Weighted clusters for the transverse-field Ising ferromagnet on the pendant-spin star lattice, J = (−1, −0.8, −0.8), h = 1.5

Spins 1/2 with Pauli matrices X, Y, Z sit on the infinite star lattice with one extra site hanging from every site. Its 2D cell has twelve sites (A1 to A6, B1 to B6), and A6(0,−1) is A6 shifted by (0,−1) cells. Each cell's 15 bonds form three symmetry classes:
class 1, J₁ = −1: A1–A2, A1–A4, A2–A4, A3–A5, A3–A6, A5–A6 (making triangles)
class 2, J₂ = −0.8: A1–A6(0,−1), A2–A3, A4–A5(−1,0) (making dimers)
class 3, J₃ = −0.8: A1–B3, A2–B1, A3–B2, A4–B4, A5–B5, A6–B6 (to the pendant sites, making dimers)
H = Σ J ZᵢZⱼ − h Σ Xᵢ counts each bond once, with h = 1.5. Bound the ground-state energy per site, e.

Bounds are rounded outwards (lower ones down, upper ones up), and a tiny safety margin can shift even round values. Gaps and percentages come from the printed numbers.

Let z₁, z₂, z₃ be the means of ⟨ZZ⟩ over each class and x(A), x(B) those of ⟨X⟩ over each letter's sites. Then e = −0.5 z₁ − 0.2 z₂ − 0.4 z₃ − 0.75 x(A) − 0.75 x(B). A site's X term anticommutes with its half of its bonds, of norm 1.8 at an A site and 0.4 at a B site. Their squares add, so e ≥ −(1/2)√(1.5² + 1.8²) − (1/2)√(1.5² + 0.4²) ≥ −1.9478.

Any state bounds e from above. These repeat a unit along the given cell vectors, perhaps with commuting or disjoint gates on top, so that interval arithmetic can evaluate them on the infinite lattice.
optimized unit | repeated by | e ≤
twelve unentangled spins | (1,0) (0,1) | −1.7268
twelve spins with 15 commuting gates exp(−iθSᶻSᶻ), one a bond, in local axes | (1,0) (0,1) | −1.7386
one 12-site cluster | (1,0) (0,1) | −1.7396
two 12-site clusters joined by four 4-site gates | (1,0) (1,−2) | −1.7408

For Anderson's cluster bound, spread one cell's total couplings, −6 for z₁, −2.4 for z₂, −4.8 for z₃, −9 for x(A) and −9 for x(B), over the matching terms in a cluster, to make an operator W. Averaged over its symmetry copies, ⟨W⟩ = 12e in the ground state, so e ≥ λ/12 for its lowest eigenvalue λ. The weights can be tuned, and other terms added with weights that cancel over equivalent places, since neither changes that average. These are five of 36 clusters tried with tuned weights, each the best trade-off of bound and simplicity in its size range, except III, picked as a weaker contrast:
I, a class-2 bond with four of its six neighbours: A1, A6(0,−1), B3, A4, A2, A3(0,−1)
II, a class-2 bond with its six neighbours: A1, A6(0,−1), B3, B6(0,−1), A2, A4, A3(0,−1), A5(0,−1)
III, B1 with its one neighbour and six further sites: B1, A2, A1, A4, A5(−1,0), A6(0,−1), A5(0,−1), A6(−1,0)
IV, a class-1 triangle with its six neighbours: A1, A2, A4, B1, B3, B4, A3, A5(−1,0), A6(0,−1)
V, a class-1 triangle with its six neighbours and three further sites: A1, A2, A4, B1, B3, B4, A3, A5(−1,0), A6(0,−1), B2, B5(−1,0), B6(0,−1)

The table has certified lower bounds on e, with the number of free weights in brackets. The gap is from a row's best bound to the best trial state's energy, relative to that energy's magnitude, 1.7408.
cluster | sites | bonds by class | equal weights | tuned weights | added pair terms | added three-site terms | gap | seconds
I | 6 | 4+1+1 | −1.8008 | −1.7633 (7) | −1.7570 (22) | −1.7566 (72) | 0.91% | 0.4
II | 8 | 6+1+2 | −1.7899 | −1.7545 (2) | −1.7532 (4) | −1.7532 (6) | 0.71% | 0.5
III | 8 | 5+2+1 | −1.7977 | −1.7640 (5) | −1.7606 (15) | −1.7601 (47) | 1.1% | 0.9
IV | 9 | 3+3+3 | −1.8461 | −1.7515 (1) | none free | none free | 0.61% | 0.2
V | 12 | 3+3+6 | −1.8280 | −1.7501 (3) | −1.7498 (8) | not run | 0.52% | 4
On V, tuned weights close 89% of the gap from −1.8280 and added pair terms 0.34%.

Number the sites of IV from 1 to 9. Each row's terms share its weight evenly.
for | terms | equal weight | mean in a ground state of that W | tuned weight
z₁ | 1–2, 1–3, 2–3 | −6 | 0.854 | −6
z₂ | 1–9, 2–7, 3–8 | −2.4 | 0.404 | −2.4
z₃ | 1–5, 2–4, 3–6 | −4.8 | 0.426 | −4.8
x(A) | 1, 2, 3 | −4.5 | 0.403 | −8.2
x(A) | 7, 8, 9 | −4.5 | 0.910 | −0.8
x(B) | 4, 5, 6 | −9 | 0.901 | −9
Equal weights let x(A) be 0.403 on site 1 but 0.910 on the equivalent site 7. Tuning gives these two terms the weights −2.7 and −0.27, and both means become 0.585 in a mixture of the tuned W's lowest states. With these rounded weights, interval Cholesky factorization proves W ≥ −21.0175, so e ≥ −1.7515.

The best lower bound is the table's entry for V with added pair terms, whose certificate isn't printed. So −1.7498 ≤ e ≤ −1.7408, which is 0.0140 to 0.0230 below the unentangled state's −1.7268. Quantum Monte Carlo on 768 sites at temperature 1/10 gives an uncertified −1.7411 ± 0.0005.
uncertified mean | optimum of cluster V | best trial state | difference × coefficient in e
z₁ | 0.6873 | 0.7258 | −0.0193
z₂ | 0.6612 | 0.7055 | −0.0089
z₃ | 0.3668 | 0.3862 | −0.0078
x(A) | 0.5807 | 0.5310 | 0.0373
x(B) | 0.9221 | 0.9121 | 0.0075
The last column adds up to 0.0088, which differs from cluster V's gap of 0.0090 owing to rounding.

Retuning cluster IV, without added terms, at other values of h gives these bounds, beside some of its uncertified means:
h | e ≥ | x(A) | x(B)
0 | −1.1001 | 0.00 | 0.00
0.5 | −1.1901 | 0.15 | 0.54
1 | −1.4208 | 0.33 | 0.80
2 | −2.1634 | 0.79 | 0.97
2.5 | −2.6197 | 0.89 | 0.98
3.5 | −3.5788 | 0.95 | 0.99
Used as a trial state at another h, the original ground state has energy e + (−0.5 x(A) − 0.5 x(B))(h − 1.5), which can't be below that row's bound. Since e ≤ −1.7408, h = 2 gives 0.5 x(A) + 0.5 x(B) ≤ (−2.1634 + 1.7408)/(−0.5) ≤ 0.846 and h = 1 gives 0.5 x(A) + 0.5 x(B) ≥ (−1.4208 + 1.7408)/0.5 ≥ 0.640.